An infinite checkered ladder of SnS, with a cell of 9.2 bohr and model ions

The chain runs along x with period a = 9.2 bohr, and each cell holds Sn at (0, 2.3, 0), (1/2, −2.3, 0) and S at (0, −2.3, 0), (1/2, 2.3, 0), given as (x/a, y, z) with y and z in bohr. The atoms are clamped model ions, with Z = 4, r_c = 1.1 for Sn, and Z = 6, r_c = 0.8 for S. They repel as point charges, and attract an electron by −Z[erf(2r/r_c + 2) + erf(2r/r_c − 2)]/2r. Electrons, N = 20 per cell, move in all of three-dimensional space with kinetic energy p²/2 and repulsion 1/r (atomic units). Bound the ground-state energy per cell, e, in the limit of long periodic supercells. Then do the same for a second geometry (alternating linear chain), with N = 10. That chain runs along x with period a = 8.8 bohr, and each cell holds Sn at (0, 0, 0) and S at (1/2, 0, 0), given as (x/a, y, z) with y and z in bohr.

Bounds are rounded outwards (lower ones down, upper ones up). Gaps, percentages and bounds on energy differences come from the printed numbers.

From below. Replace the repulsion by erf(r/s)/r with s = 1.6, which is smaller and has a positive Fourier transform. Its energy then lies above its tangent at any reference charge (Onsager). Neutralize each ion by Gaussian clouds ∝ exp(−r²/w²), with the charges Sn 4 (w = 2.4); S 6 (w = 1.6). The electrons become independent, and a cloud of charge q adds q erf(r/√(w² + s²))/r to its ion's potential, which makes it short-ranged:

r | 0.5 | 1 | 2 | 3 | 4
Sn | 1.1 | −0.090 | −0.63 | −0.19 | −0.050
S | 1.2 | −1.8 | −0.63 | −0.12 | −0.019

The constants per cell are −N/(s√π) = −7.052 for the electrons' self-energy, −19.470 for the clouds', and 1.603 from the leftover repulsions Σqq′ erfc(d/√(w² + w′² + s²))/d between sites at distance d. They come from these pairs, at unrounded d:

pair | d | number per cell | energy
Sn–S | 4.600 | 6 | 1.521
Sn–Sn | 6.505 | 2 | 0.070
S–S | 6.505 | 2 | 0.010
Sn–Sn | 9.200 | 2 | 0.002
others | – | – | 0.0001

Neumann walls can only lower the levels, so cut space at a centred tube of cross-section 16 × 12. Outside it the potential exceeds −0.0048, so nothing there lies below the Fermi level, −0.0615. Each screened ion's potential is negative from the walls on, so adding its mirror images lowers the potential inside and makes it periodic. Those bands are certified with 4478 cosine and plane waves, where a Schur complement for the others costs 0.031, and on 14 k-points, where concavity in k costs 0.0059. With both allowances they sum to at least −6.772, and the occupied ones, with all but the farthest waves' part of that complement, are:

band | parity | near k = 0 | sampled range | electrons | energy
1 | even in z | −0.741 | −0.741 to −0.727 | 2 | −1.471
2 | even in z | −0.711 | −0.723 to −0.711 | 2 | −1.431
3 | even in z | −0.358 | −0.398 to −0.358 | 2 | −0.768
4 | even in z | −0.318 | −0.393 to −0.318 | 2 | −0.717
5 | even in z | −0.307 | −0.307 to −0.246 | 2 | −0.544
6 | even in z | −0.291 | −0.291 to −0.239 | 2 | −0.523
7 | odd in z | −0.233 | −0.233 to −0.207 | 2 | −0.445
8 | odd in z | −0.188 | −0.202 to −0.188 | 2 | −0.384
9 | even in z | −0.186 | −0.186 to −0.079 | 2 | −0.269
10 | even in z | −0.125 | −0.128 to −0.061 | 2 | −0.211
The energies total −6.763. Concavity, the farthest waves and rounding take off another 0.009.

From above. Take Bloch orbitals that vanish on the walls (3924 waves, periodic parts frozen around each of 5 k-points). Confining the electric field to the tube can only raise its energy (Thomson), which bounds the electrostatics by an Ewald sum over mirror images, whose cores only repel. The freezing damps exchange at separation r by no more than a factor 1 − (r/25)², and what lies beyond is negative and dropped.

trial state | kinetic | ions and Hartree ≤ | exchange ≤ | e ≤ | time
unpolarized | 9.276 | −29.509 | −5.705 | −25.93 | 9 s

The lower bound depends on the clouds as follows, each with its own s. The sums list the three constants in the order above, and gaps are relative to the trial state's exchange energy.

clouds | s | constants + bands | e ≥ | gap to −25.93, over 5.705 | time
points (w = 0) | 2.4 | −4.702 − 24.448 + 0.212 − 6.519 | −35.46 | 167% | 10 s
Sn 4 (w = 2.4); S 6 (w = 1.6) | 1.6 | −7.052 − 19.470 + 1.603 − 6.772 | −31.70 | 101% | 11 s

At fixed clouds, s trades two losses, measured here in the best trial state: the dropped repulsion erfc(r/s)/r, mirror images included, and the energy of the density's fluctuations about its mean.

s | dropped repulsion | fluctuations | constants + bands | e ≥
0.72 | 0.530 | 10.4 | −15.672 − 22.311 + 0.938 − 1.501 | −38.55
1.1 | 1.25 | 5.45 | −10.258 − 21.206 + 1.151 − 2.856 | −33.17
1.6 | 2.66 | 2.85 | −7.052 − 19.470 + 1.603 − 6.772 | −31.70
2 | 4.08 | 1.88 | −5.642 − 18.034 + 2.124 − 10.980 | −32.54
2.4 | 5.69 | 1.31 | −4.702 − 16.658 + 2.796 − 15.571 | −34.14

The walls can also be moved in. The spreads are the electrons' uncertified rms y and z.

tube | potential outside ≥ | e ≥ (Neumann) | spread | e ≤ (Dirichlet) | spread
11 × 7 | −0.30 | −32.99 | some at the floor | −25.15 | 2.56, 1.20
14 × 10 | −0.028 | −31.73 | 2.65, 1.32 | −25.88 | 2.66, 1.33
16 × 12 | −0.0048 | −31.70 | 2.63, 1.30 | −25.93 | 2.69, 1.36

So −31.70 ≤ e ≤ −25.93, a gap of 0.289 per electron. Per cell it is 101% of the trial exchange energy and 22% of the upper bound's size. Narrowing the tube to 11 × 7 costs 1.29 below and 0.78 above, and there the proved floor outside, which is not sharp, limits the Fermi level. At s = 1.6 the two losses make up 46.1% and 49.4% of the gap, and the band sum's allowances 0.6%, which leaves 3.9% for the rest.

The second chain. With s = 1.6 and the clouds Sn 4 (w = 2.5); S 6 (w = 1.6), the pair terms include 0.709 from 2 Sn–S at 4.400 and 0.002 from 1 Sn–Sn at 8.800. In a tube of 12 × 12, the floor outside is −0.0031 and the bands fill to −0.0501:

band | parity | near k = 0 | sampled range | electrons | energy
1 | even in y, even in z | −0.718 | −0.718 to −0.714 | 2 | −1.433
2 | even in y, even in z | −0.345 | −0.409 to −0.345 | 2 | −0.761
3 | even in y, even in z | −0.234 | −0.234 to −0.050 | 2 | −0.303
4 | even in y, odd in z | −0.208 | −0.208 to −0.194 | 2 | −0.403
5 | odd in y, even in z | −0.208 | −0.208 to −0.194 | 2 | −0.403
The energies total −3.303. Concavity, the farthest waves and rounding take off another 0.003.

trial state | kinetic | ions and Hartree ≤ | exchange ≤ | e ≤ | time
unpolarized | 4.494 | −14.672 | −2.756 | −12.93 | 3 s

clouds | s | constants + bands | e ≥ | gap to −12.93, over 2.756 | time
points (w = 0) | 2.4 | −2.351 − 12.224 + 0.104 − 3.165 | −17.64 | 171% | 3 s
Sn 4 (w = 2.5); S 6 (w = 1.6) | 1.6 | −3.526 − 9.655 + 0.711 − 3.306 | −15.78 | 103% | 4 s
Sn 2.2 (w = 2.3) + 1.8 (w = 2.7); S 6 (w = 1.6) | 1.6 | −3.526 − 9.672 + 0.705 − 3.283 | −15.78 | 103% | 4 s

s | dropped repulsion | fluctuations | constants + bands | e ≥
0.72 | 0.250 | 5.29 | −7.836 − 11.055 + 0.455 − 0.796 | −19.24
1.1 | 0.588 | 2.80 | −5.129 − 10.511 + 0.540 − 1.457 | −16.56
1.6 | 1.23 | 1.49 | −3.526 − 9.655 + 0.711 − 3.306 | −15.78
2 | 1.86 | 0.988 | −2.821 − 8.948 + 0.900 − 5.280 | −16.15
2.4 | 2.56 | 0.697 | −2.351 − 8.270 + 1.131 − 7.370 | −16.86

tube | potential outside ≥ | e ≥ (Neumann) | spread | e ≤ (Dirichlet) | spread
7 × 7 | −0.16 | −16.12 | some at the floor | −12.46 | 1.19, 1.22
10 × 10 | −0.016 | −15.80 | 1.34, 1.34 | −12.89 | 1.37, 1.33
12 × 12 | −0.0031 | −15.78 | 1.31, 1.31 | −12.93 | 1.37, 1.42

So −15.78 ≤ e ≤ −12.93, a gap of 0.285 per electron. Per formula unit (2 in the first cell and 1 in the second), the second energy minus the first lies between −2.82 and 2.92, though the upper bounds alone differ by 0.04.